Exact dimer ground states of a spin-1 chain with two dimers per cell

Each cell n ∈ ℤ has spins aₙ, bₙ, cₙ and dₙ of length 1 (ħ = 1), in that order. With Tₙ = aₙ + bₙ and Uₙ = cₙ + dₙ,

H = D + λV, D = Σₙ [0.5 Tₙ² + 0.5 Uₙ²], V = Σₙ [bₙ·Uₙ + aₙ₊₁·Uₙ + bₙ₊₁·Uₙ + 2 dₙ₊₁·Uₙ].

Singlets on these dimers have energy 0. Bracket the range −λ₋ ≤ λ ≤ λ₊ in which no state is lower.

Bounds are rounded outwards (lower ones down, upper ones up), but values after ≈ are rounded to the nearest. Percentages come from the printed bounds.

If C is a spin, or a sum of spins, outside a dimer of total spin T, and has length at most ℓ, then −r T²/2 ≤ C·T ≤ ℓ T²/2, with r = 1 for ℓ = ½ and ℓ + 1 otherwise, the triplet being the worst case. H ≥ 0 as long as each dimer's term in D pays for its terms in λV.

For λ > 0, the terms of V, grouped by dimer, obey (bₙ + aₙ₊₁ + bₙ₊₁ + dₙ₊₁)·Uₙ + dₙ₊₁·Uₙ ≥ −(5 + 2) Uₙ²/2, so λ₊ ≥ 1/7. H is also the sum of the translates of

0.5 T₂² + 0.375 U₁² + 0.125 U₂² + λ[b₂·U₂ + a₂·U₁ + b₂·U₁ + 2 d₂·U₁],

which on c₁…d₂ first turns negative at |λ| = 0.3343 for total spin 0, 0.2556 for 1, 0.4021 for 2 and 0.7414 for 3 (and no sooner for any other), so λ₊ ≥ 0.255.

Any state with ⟨λV⟩ < 0 wins once |λ| > ⟨D⟩/|⟨V⟩|. Trial states that gained little or nothing are left out. As a product state that repeats every cell, couple a₁ with b₁ to a singlet, so that ⟨a₁·b₁⟩ = −2; likewise c₁ with d₂. Per cell this has ⟨D⟩ = 2 and ⟨V⟩ = −4, so λ₊ ≤ 1/2. The best state of a finite run, with singlets elsewhere, gives λ₊ ≤ 0.4706 on c₁…d₂ (total spin 1) and 0.4170 on a₁…d₂ (1). Matrix-product states of bond dimension χ give λ₊ ≤ 0.9189/2.6943 ≤ 0.3411 (χ = 8), 0.7762/2.4114 ≤ 0.3219 (χ = 16) and 0.7908/2.4829 ≤ 0.3185 (χ = 32). The shares printed above for c₁…d₂ are rounded, so its optimized bound below is higher. Sharing each term among its copies in a cluster, equally or optimally, gives these lower bounds on λ₊:

best cluster tried of each length | equal shares | optimized | short of 0.3185 by | time
c₁…d₂ | 0.240 | 0.256 | 20% | 0.1 s
c₁…a₃ | 0.219 | 0.256 | 20% | 0.4 s
a₁…d₂ | 0.236 | 0.258 | 19% | 3 s

So 0.258 ≤ λ₊ ≤ 0.3185. The lower bound comes from the row a₁…d₂, and the upper from the state with χ = 32, by separate certificates that are not printed.

For λ < 0, the terms of −V, grouped by dimer, obey −(bₙ + aₙ₊₁ + bₙ₊₁ + dₙ₊₁)·Uₙ − dₙ₊₁·Uₙ ≥ −(4 + 1) Uₙ²/2, so λ₋ ≥ 1/5. H is also the sum of the translates of

0.5 T₂² + 0.4 U₁² + 0.1 U₂² + λ[b₂·U₂ + a₂·U₁ + b₂·U₁ + 2 d₂·U₁],

which on c₁…d₂ first turns negative at |λ| = 0.4232 for total spin 1, 0.4231 for 2, 0.4438 for 3 and 0.5252 for 4 (and no sooner for any other), so λ₋ ≥ 0.423.

As a product state that repeats every cell, couple b₁ + c₁ (spin 2) with a₁ to total spin 1, pointing up, so that, for example, ⟨a₁·b₁⟩ = −3/2, ⟨bᶻ₁⟩ = 3/4 and ⟨aᶻ₁⟩ = −1/2; point d₁ up. Per cell this has ⟨D⟩ = 13/4 and ⟨V⟩ = 91/16, so λ₋ ≤ 4/7 ≈ 0.5714. Finite runs give λ₋ ≤ 0.5464 on a₁…d₂ (total spin 1). Matrix-product states give λ₋ ≤ 4.2304/7.8239 ≤ 0.5408 (χ = 4), 1.4632/3.0088 ≤ 0.4864 (χ = 8), 0.8050/1.7421 ≤ 0.4621 (χ = 16) and 0.7981/1.7334 ≤ 0.4605 (χ = 32). Optimally weighted clusters of up to 8 spins add nothing visible to 0.423. So 0.423 ≤ λ₋ ≤ 0.4605. The upper bound comes from the state with χ = 32, by a separate certificate that is not printed.